Stability against breakup of charges (−1, −1, +3, −1) of masses (3, 1.5, 1, 1) in a plane

Four point charges move in a continuous plane, with H = Σ pᵢ²/2mᵢ + Σᵢ<ⱼ qᵢqⱼ/rᵢⱼ and ħ = 1. Particles 1 to 4 have charges −1, −1, +3, −1 and masses 3, 1.5, 1, 1. E is the bottom of the spectrum, at zero total momentum. Labels such as 13 name groups of particles. Is there a bound state, and by how much?

All bounds are rounded outwards (lower ones down, upper ones up). Percentages come from the printed numbers and, except the first trial function's, are rounded down.

By the HVZ theorem the continuum starts at the lowest breakup into two fragments. A trial energy proves binding only against lower bounds on those. A fragment with no attraction counts as 0, and a pair with attraction −g/r and ν = 1/mᵢ + 1/mⱼ has −2g²/ν. Triples are bounded below by a verified local energy (Barta) or by their pairs. Upper bounds come from Gaussians or from their own breakups. Rounded outwards:
13: g = 3, ν = 4/3, energy −13.5
23: g = 3, ν = 5/3, energy −10.8
34: g = 3, ν = 2, energy −9
123: [−21.2860, −21.2014], at least 57% below its pair 13
134: [−19.5669, −19.4987], at least 44% below its pair 13
234: [−16.8604, −16.8141], at least 55% below its pair 23

The breakups are:
fragments | their charges | energy
123 + 4 | +1, −1 | [−21.2860, −21.2014]
134 + 2 | +1, −1 | [−19.5669, −19.4987]
234 + 1 | +1, −1 | [−16.8604, −16.8141]
13 + 24 | +2, −2 | −13.5
14 + 23 | −2, +2 | −10.8
12 + 34 | −2, +2 | −9
124 + 3 | −3, +3 | 0
The lowest is 123 + 4. If the lowest breakup has oppositely charged fragments, their 1/r tail binds them. Here every breakup is of that type. So the system is bound whatever a trial function gives.

A first trial function is exp(−Σ aᵢⱼrᵢⱼ²), with a₁₃ = 6.9, a₂₃ = 3.0, a₃₄ = 0.84 and the rest zero. Its kinetic energy is Σaν ≈ (6.9 × 4/3 + 3.0 × 5/3 + 0.84 × 2) ≈ 15.88. Each ⟨1/r⟩ is √(2π/Ω), where Ω is the pair's resistance in a network of conductances aᵢⱼ: Ω₁₂ = 0.4783, Ω₁₃ = 0.1449, Ω₁₄ = 1.335, Ω₂₃ = 0.3333, Ω₂₄ = 1.524, Ω₃₄ = 1.190. The potential energy is 3.624 − 3 × 6.585 + 2.169 − 3 × 4.342 + 2.030 − 3 × 2.298 ≈ −31.85. The total, about −15.97, is 25% short of −21.2860.

Sums of such Gaussians, with every aᵢⱼ locally optimized as a random search adds terms, under a growing cap on their widths, give in ball arithmetic the upper bounds U. Margins are relative, and rounded down.
Gaussians | U | margin below −21.2860 | below −21.2014 (no proof) | seconds
1 | −17.55 | −17.6% | −17.3% | 0.03
3 | −21.32 | 0.159% | 0.559% | 0.1
8 | −23.28 | 9.36% | 9.80% | 0.4
20 | −23.7903 | 11.7% | 12.2% | 1.2
60 | −23.9426 | 12.4% | 12.9% | 2.6
200 | −23.9573 | 12.5% | 12.9% | 10

U first passes −21.2860 with three Gaussians. The system is bound, by at least 2.67. A separate splitting of H into triples gives E ≥ −24.967, so the binding energy is at most 3.77.

In the last trial state (⟨1/r⟩ is rounded so as to raise the energy, and ⟨r⟩ is uncertified):
pairs | qᵢqⱼ | ⟨1/r⟩ | ⟨r⟩ | ⟨r⟩ of the pair alone
12 | +1 | 4.5450 | 0.363 | –
13 | −3 | 8.6655 | 0.232 | 0.222
14 | +1 | 3.5373 | 0.487 | –
23 | −3 | 6.3881 | 0.320 | 0.278
24 | +1 | 3.0222 | 0.552 | –
34 | −3 | 4.6193 | 0.453 | 0.333